Certified correlations of the spin-½ Heisenberg ladder with decorated rungs

Each cell n ∈ ℤ has spins aₙ, bₙ and cₙ of length ½ (ħ = 1), and

H = Σₙ [aₙ·aₙ₊₁ + cₙ·cₙ₊₁ + 2 (aₙ·bₙ + bₙ·cₙ)].

Bound the mean of O = cₙ·aₙ₊₁, averaged over n, in every ground state, and then other correlations.

Bounds, including those on probabilities, are rounded outwards (lower ones down, upper ones up). Widths and probabilities come from the printed bounds.

The spectrum of O runs from −0.75 to 0.25. A matrix-product state of bond dimension χ = 48 has energy at most U = −2.4726 per cell. A ground state of H is a trial state for H + tΣₙO, so if that operator's energy is at least L(t), then t⟨O⟩ ≥ L(t) − U.

For t = 2, that operator is the sum of the translates of

K = a₂·a₃ + c₁·c₂ + 2 a₂·b₂ + 2 b₂·c₂ + c₁·a₂ + c₂·a₃.

The sectors of K begin at −2 − √2 ≈ −3.4142 for total spin ½, −1.618 for 3/2 and 2 for 5/2. So ⟨O⟩ ≥ (−3.415 + 2.4726)/2 ≥ −0.472.

For t = −2, take

K = a₂·a₃ + c₁·c₂ + 2 a₂·b₂ + 2 b₂·c₂ − c₁·a₂ − c₂·a₃.

The sectors of K begin at −2.5141 for total spin ½, −2 for 3/2 and 1 for 5/2. The lowest is a root of λ³ + λ² − 5λ − 3. So ⟨O⟩ ≤ (−2.515 + 2.4726)/(−2) ≤ 0.022.

Averaged over translations, any state's density matrix on the consecutive sites a₁, b₁, c₁, a₂, b₂, c₂, a₃, b₃, c₃, a₄, b₄ (written a₁…b₄) has equal marginals on its first and last eight spins. Minimizing the energy over all such matrices, at round values of t picked with hindsight from the optimization below, gives:

t | L(t) | ⟨O⟩
−2 | −2.333 | ≤ −0.069
−1 | −2.367 | ≤ −0.105
−0.5 | −2.433 | ≤ −0.079
0.5 | −2.640 | ≥ −0.335
1 | −2.778 | ≥ −0.306
2 | −3.119 | ≥ −0.324

With t optimized for each side, and shown rounded, the interval closes as follows. Each row rests on separate certificates, which are not printed. Widths are fractions of the operator's spectral range.

best cluster tried of each length, by L(0) | L(0) | best t (lower, upper) | ⟨O⟩ | width | time
c₁…a₃ | −2.803 | 3.16, −2.47 | −0.450 to 0.012 | 46% | 0.04 s
a₁…c₂ | −2.803 | 3.16, −1.946 | −0.450 to 0.063 | 51% | 0.05 s
a₁…a₃ | −2.660 | 1.94, −1.7 | −0.375 to −0.024 | 35% | 0.07 s
c₁…a₄ | −2.592 | 1.66, −1.35 | −0.367 to −0.062 | 31% | 0.09 s
a₁…c₃ | −2.529 | 1.155, −0.95 | −0.321 to −0.097 | 22% | 0.2 s
a₁…a₄ | −2.525 | 1.05, −0.93 | −0.316 to −0.104 | 21% | 0.5 s
a₁…b₄ | −2.524 | 1.068, −1.0 | −0.305 to −0.106 | 20% | 2 s

Without any U, a₁…b₄ allows −0.75 to 0.25; with U = −1.49999 (χ = 1), −0.615 to 0.245; with U = −2.26 (χ = 2), −0.424 to 0.037; with U = −2.439 (χ = 4), −0.333 to −0.076; with U = −2.4651 (χ = 8), −0.312 to −0.099.

The same method bounds other means. The last two columns, from the density matrix that gives L(0) and from the trial state, are uncertified.

operator | spectral range | proved on a₁…b₄ | width | at L(0) | trial state
aₙ·aₙ₊₁ | 1 | −0.401 to −0.172 | 23% | −0.297 | −0.272
aₙ·bₙ | 1 | −0.612 to −0.330 | 28% | −0.482 | −0.482
cₙ·aₙ₊₁ | 1 | −0.305 to −0.106 | 20% | −0.207 | −0.188
aₙ·cₙ | 1 | 0.177 to 0.25 | 7.3% | 0.233 | 0.234
bₙ·aₙ₊₁ | 1 | 0.092 to 0.211 | 12% | 0.160 | 0.149
bₙ·bₙ₊₁ | 1 | −0.232 to −0.035 | 20% | −0.133 | −0.123
cₙ·aₙ₊₂ | 1 | 0.050 to 0.210 | 16% | 0.151 | 0.111
bₙ·aₙ₊₂ | 1 | −0.246 to −0.008 | 24% | −0.127 | −0.090
aₙ·aₙ₊₂ | 1 | 0.046 to 0.233 | 19% | 0.164 | 0.118

These averages over n have consequences. The spins aₙ and bₙ are entangled for at least some n, as −0.33 < −0.25, the limit for separable states, and form a singlet with mean probability 58.0 to 86.2%.